An image state outside a metal in a pressing field and a parallel magnetic field

The image charge is 1, so v = 0.25/z. In atomic units H = −½ d²/dz² + V on the continuum z > 0, with a hard wall at 0 and V = −v + 0.001z + 0.0008z², for B = 0.04 and an orbit centred on the wall. Enclose E, the second level.

Bounds are rounded outwards (lower ones down, upper ones up), and coefficients so as to lower each tangent and raise the parabola; even an exact value may get a small safety margin. Gaps and percentages come from the printed numbers.

Since V ≥ −0.25/z, the Coulomb level with one node, n = 2, gives E ≥ −0.25²/(2·2²) = −1/128. V is convex in 1/z, so it lies above its tangent at z = 6, 0.0983 − 0.6317/z. Hence E ≥ 0.0983 − 0.6317²/(2·2²) ≥ 0.0484. V is concave in z², so it lies below the parabola −0.0393 + 0.001055z² that touches at z = 8.6. Its frequency is ω = √0.00211, so E ≤ −0.0393 + 3.5ω ≤ 0.12148.

Some values, each from the unrounded v:
z | V | tangent | parabola
0.2 | −1.25 | −3.06 | −0.0393
0.8 | −0.311 | −0.691 | −0.0386
2 | −0.120 | −0.218 | −0.0351
4 | −0.0457 | −0.0596 | −0.0224
6 | −0.00687 | −0.00698 | −0.00132
8 | 0.0280 | 0.0193 | 0.0282
10 | 0.0650 | 0.0351 | 0.0662
20 | 0.328 | 0.0667 | 0.383
40 | 1.31 | 0.0825 | 1.65

Temple's E ≥ ⟨H⟩ − variance/(ρ − ⟨H⟩) needs a floor ρ under all but two levels. The tangent at z = 8.2, with n = 3, gives 0.1777 − 1.2²/(2·3²) ≥ 0.0977. Counting nodes in a staircase below V gives ρ = 0.1831.

Lehmann's and Ritz's bounds from z (1 + (α − 0.25)z)exp(−αz), with a geometric sequence of α chosen afresh in each row. The moments (uncertified) are Ritz's, and the variance is that of the mixture with the highest Temple bound. Gaps are relative to the last ⟨v⟩.
functions | first α | ratio | ⟨z⟩ | ⟨v⟩ | variance | lower | upper | gap/⟨v⟩ | seconds, given the α
2 | 0.39 | 1.2 | 8.35 | 0.0577 | 0.0019 | 0.081 | 0.106 | 0.46 | 0.02
3 | 0.46 | 1.2 | 8.12 | 0.0541 | 6.0e-4 | 0.0931 | 0.1005 | 0.14 | 0.02
4 | 0.5 | 1.3 | 7.74 | 0.0551 | 3.2e-4 | 0.0948 | 0.0982 | 0.062 | 0.02
6 | 0.3 | 1.2 | 7.70 | 0.0546 | 1.0e-4 | 0.09662 | 0.09725 | 0.012 | 0.03
9 | 0.3 | 1.2 | 7.67 | 0.0547 | 4.2e-6 | 0.097014 | 0.097052 | 7.0e-4 | 0.05
13 | 0.2 | 1.2 | 7.67 | 0.0546 | 9.8e-7 | 0.0970427 | 0.0970478 | 9.3e-5 | 0.07
18 | 0.1 | 1.2 | 7.67 | 0.0546 | 4.1e-8 | 0.09704678 | 0.09704724 | 8.4e-6 | 0.09

So 0.09704678 ≤ E ≤ 0.09704724. Half of the variance comes from z < 9.5 with two functions, and from z < 15 with 18. Relative to ⟨v⟩, the earlier lower bounds fall short of the best upper one by 192% (Coulomb) and 89% (tangent).

Some low levels:
level | tangent | parabola | lower | upper
1 | −0.01793 | 0.02001 | −0.004999 | −0.004996
2 | 0.0484 | 0.12148 | 0.097046 | 0.097048
3 | 0.0977 | 0.2099 | 0.186293 | 0.186362
No close enclosure was found for one more case.